Certified correlations of the spin-1 Heisenberg comb with single-ion anisotropy

Each cell n ∈ ℤ has spins aₙ and bₙ of length 1 (ħ = 1), and

H = Σₙ [aₙ·aₙ₊₁ + 0.25 aₙ·bₙ + 2 [(aᶻₙ)² + (bᶻₙ)²]].

Bound the mean of O = bᶻₙaᶻₙ₊₁, averaged over n, in every ground state, and then other correlations.

Bounds, including those on probabilities, are rounded outwards (lower ones down, upper ones up). Widths and probabilities come from the printed bounds.

The spectrum of O runs from −1 to 1. A matrix-product state of bond dimension χ = 48 has energy at most U = −0.564 per cell. A ground state of H is a trial state for H + tΣₙO, so if that operator's energy is at least L(t), then t⟨O⟩ ≥ L(t) − U.

For t = 2, that operator is the sum of the translates of

K = 0.6 a₁·a₂ + 0.4 a₂·a₃ + 0.1 a₁·b₁ + 0.15 a₂·b₂ + 0.4 (aᶻ₁)² + 1.7 (aᶻ₂)² − 0.1 (aᶻ₃)² + 0.9 (bᶻ₁)² + 1.1 (bᶻ₂)² + 2 bᶻ₁aᶻ₂.

The lowest sectors of K begin at −0.708 for total Sᶻ = 0, −0.674 for ±1 and −0.444 for ±2. So ⟨O⟩ ≥ (−0.708 + 0.564)/2 ≥ −0.072.

For t = −2, take

K = 0.6 a₁·a₂ + 0.4 a₂·a₃ + 0.06 a₁·b₁ + 0.19 a₂·b₂ + 0.48 (aᶻ₁)² + 1.64 (aᶻ₂)² − 0.12 (aᶻ₃)² + 0.54 (bᶻ₁)² + 1.46 (bᶻ₂)² − 0.46 bᶻ₁aᶻ₂ − 1.54 bᶻ₂aᶻ₃.

The lowest sectors of K begin at −0.698 for total Sᶻ = 0, −0.693 for ±1 and −0.695 for ±2. So ⟨O⟩ ≤ (−0.698 + 0.564)/(−2) ≤ 0.067.

Averaged over translations, any state's density matrix on the consecutive sites a₁, b₁, a₂, b₂, a₃, b₃ (written a₁…b₃) has equal marginals on its first and last four spins. Minimizing the energy over all such matrices, at round values of t picked with hindsight from the optimization below, gives:

t | L(t) | ⟨O⟩
−10 | −7.305 | ≤ 0.675
−5 | −2.364 | ≤ 0.360
−2 | −0.695 | ≤ 0.066
2 | −0.703 | ≥ −0.070
5 | −1.869 | ≥ −0.261
10 | −6.805 | ≥ −0.625

With t optimized for each side, and shown rounded, the interval closes as follows. Each row rests on separate certificates, which are not printed. Widths are fractions of the operator's spectral range.

best cluster tried of each length, by L(0) | L(0) | best t (lower, upper) | ⟨O⟩ | width | time
a₁b₁a₂ | −1.033 | 3.98, −3.36 | −0.134 to 0.138 | 14% | 0.07 s
a₁…b₂ | −1.026 | 3.92, −3.37 | −0.127 to 0.138 | 13% | 0.1 s
a₁…a₃ | −0.698 | 3.75, −3.24 | −0.044 to 0.041 | 4.3% | 0.3 s
a₁…b₃ | −0.697 | 3.8, −3.26 | −0.043 to 0.041 | 4.2% | 2 s

Without any U, a₁…b₃ allows −1 to 1; with U = −0.273 (χ = 1), −0.120 to 0.130; with U = −0.476 (χ = 2), −0.066 to 0.068.

The same method bounds other means. The last two columns, from the density matrix that gives L(0) and from the trial state, are uncertified.

operator | spectral range | proved on a₁…b₃ | width | at L(0) | trial state
aₙ·aₙ₊₁ | 3 | −1.438 to −0.729 | 24% | −1.193 | −0.986
aₙ·bₙ | 3 | −0.762 to 0.258 | 34% | −0.242 | −0.256
(aᶻₙ)² | 1 | 0.104 to 0.456 | 35% | 0.270 | 0.233
(bᶻₙ)² | 1 | 0 to 0.097 | 9.7% | 0.009 | 0.010
aᶻₙbᶻₙ | 2 | −0.061 to 0.033 | 4.7% | −0.006 | −0.006
aˣₙbˣₙ + aʸₙbʸₙ | 2.828 | −0.707 to 0.265 | 34% | −0.236 | −0.250
bᶻₙaᶻₙ₊₁ | 2 | −0.043 to 0.041 | 4.2% | −0.001 | −0.001
bˣₙaˣₙ₊₁ + bʸₙaʸₙ₊₁ | 2.828 | −0.313 to 0.649 | 34% | 0.182 | 0.163
aᶻₙaᶻₙ₊₁ | 2 | −0.267 to −0.048 | 11% | −0.131 | −0.101

These averages over n have consequences. The spin aₙ has z component 0 with mean probability 54.4 to 89.6%. The spin bₙ has z component 0 with mean probability 90.3 to 100.0%. The signs of ⟨aₙ·bₙ⟩, ⟨aᶻₙbᶻₙ⟩, ⟨aˣₙbˣₙ + aʸₙbʸₙ⟩, ⟨bᶻₙaᶻₙ₊₁⟩ and ⟨bˣₙaˣₙ₊₁ + bʸₙaʸₙ₊₁⟩ stay open.